Sum-rule bounds on the polarizability of ketene

Ketene, H₂CCO, is planar (yz), with C–C′–O in that order along the twofold axis z. It has C–H = 1.09 Å, C–C′ = 1.32 Å, C′–O = 1.16 Å and ∠HCC′ = 120°. Ĥ is the Coulomb Hamiltonian of 10 electrons (12 more are frozen) in 10 orbitals: 7a₁² 1b₂² 1b₁² 2b₂² 2b₁² of Hartree–Fock (RHF) in aug-cc-pVDZ, and the 5 virtual combinations spanning their coupled response to an electric field along z. Its rounded integrals define a finite-basis problem, not the continuum one. Energies are in Eh, with totals counted from E(RHF) = −151.748 Eh. The Fock levels are 7a₁ −0.682 (40% on C), 1b₂ −0.654 (29% on C), 1b₁ −0.646 (64% on O), 2b₂ −0.562 (43% on O), 2b₁ −0.365 (63% on C), v₁ 0.148, v₂ 0.187, v₃ 0.286, v₄ 0.406 and v₅ 0.532. Percentages are uncertified weights of orbitals on sets of like atoms and, below, of vectors in excitations i → a of the RHF determinant (only the largest are listed).

ψ is the lowest of 5068 ¹A₁ states (in C₂v). An excited state n, at ω above it, has strength s = |⟨n|Z|ψ⟩|², where Z sums the electrons' coordinates. Bound α_zz = 2Σs/ω in atomic units, from the sums m_k = Σsωᵏ, which are expectation values in ψ, and a sharp floor under ω. Bounds are rounded outwards. Widths are taken from the printed bounds; other table entries, intermediate steps and diagnostics use unrounded values.

Z takes ψ into 5067 excited ¹A₁ states, as 39% 2b₁ → v₂, 32% 2b₂ → v₁ and 16% 7a₁ → v₃. The lowest (81% 2b₁ → v₂) has ω ≥ Δ = 0.327. Both ψ and Δ come from an untimed diagonalization, and are then verified. The sums are m₀ = 8.84645, m₁ = 4.38790, m₂ = 2.41129 and m₃ = 1.54594. Putting every ω at Δ gives Unsöld's α_zz ≤ 2m₀/Δ = 17.693/0.327 ≈ 54.2. The mean is a₁ = m₁/m₀ = 0.49601, so by convexity α_zz ≥ 17.693/0.49601 ≈ 35.6. With the variance b₁² = m₂/m₀ − a₁² ≈ 0.02655, the worst case is a 2×2 matrix with elements a₁, b₁ and a* that has one level at Δ. That needs a* = 0.327 + 0.02655/(0.49601 − 0.327) ≈ 0.4841, so α_zz ≤ 17.693/(0.49601 − 0.02655/0.4841) ≈ 40.2. From m₃ the true element is a₂ ≈ 0.9939, and 17.693/(0.49601 − 0.02655/0.9939) ≈ 37.7 is a lower bound again. In general the sums through m_2k fix k Lanczos steps, and α_zz = 2m₀/(a₁ − b₁²/(a₂ − b₂²/…)). As the derivatives of 1/ω alternate in sign, this is too low when cut off after a_k (Gauss), and too high when closed by the a* that puts a pole at Δ (Radau):
k | a_k | b_k | a* | α_zz ≥ | ≤ | width/middle
1 | 0.4960 | 0.1629 | 0.4841 | 35.6 | 40.2 | 12%
2 | 0.9939 | 0.5808 | 0.9887 | 37.7 | 38.9 | 3.1%
3 | 1.642 | 0.7430 | 1.173 | 38.26 | 38.60 | 0.88%
4 | 2.323 | 1.004 | 1.203 | 38.39 | 38.51 | 0.31%
5 | 2.404 | 1.363 | 1.873 | 38.434 | 38.477 | 0.11%
6 | 2.902 | 1.471 | 2.432 | 38.453 | 38.471 | 0.047%
7 | 3.424 | 1.430 | 2.388 | 38.4631 | 38.4689 | 0.015%

The 7 steps take 170 ms. At k = 2, Gauss puts the rounded strengths 8.124 at 0.447 and 0.722 at 1.042, and Radau 3.045 at 0.327, 5.700 at 0.567 and 0.101 at 1.584. The uncertified spectrum's main lines are 1.55 at 0.327 (81% 2b₁ → v₂), 3.21 at 0.429 (57% 2b₂ → v₁) and 1.83 at 0.487 (38% 1b₂ → v₁). Radau's pole at Δ gives 48% of its bound, and the real level 25% of α_zz. The upper side has 34% of the unrounded slack. The oscillator strengths sum to 2m₁ = 8.78, against 10 active electrons.

For comparison, coupled Hartree–Fock with all electrons and all of aug-cc-pVDZ gives α_zz = 41.1 (uncertified). At a frequency ν < 0.327, 2/ω becomes 1/(ω − ν) + 1/(ω + ν). At k = 7, the ν² coefficient of α_zz lies in [214.81, 215.68], and α_zz(ν) in:
ν | k = 1 | k = 2 | k = 7
0.098 | [37.1, 43.1] | [39.5, 41.4] | [40.665, 40.683]
0.2 | [42.5, 57.2] | [46.8, 52.9] | [50.22, 50.44]
0.29 | [54.1, 139.6] | [64.1, 114.6] | [83.8, 92.0]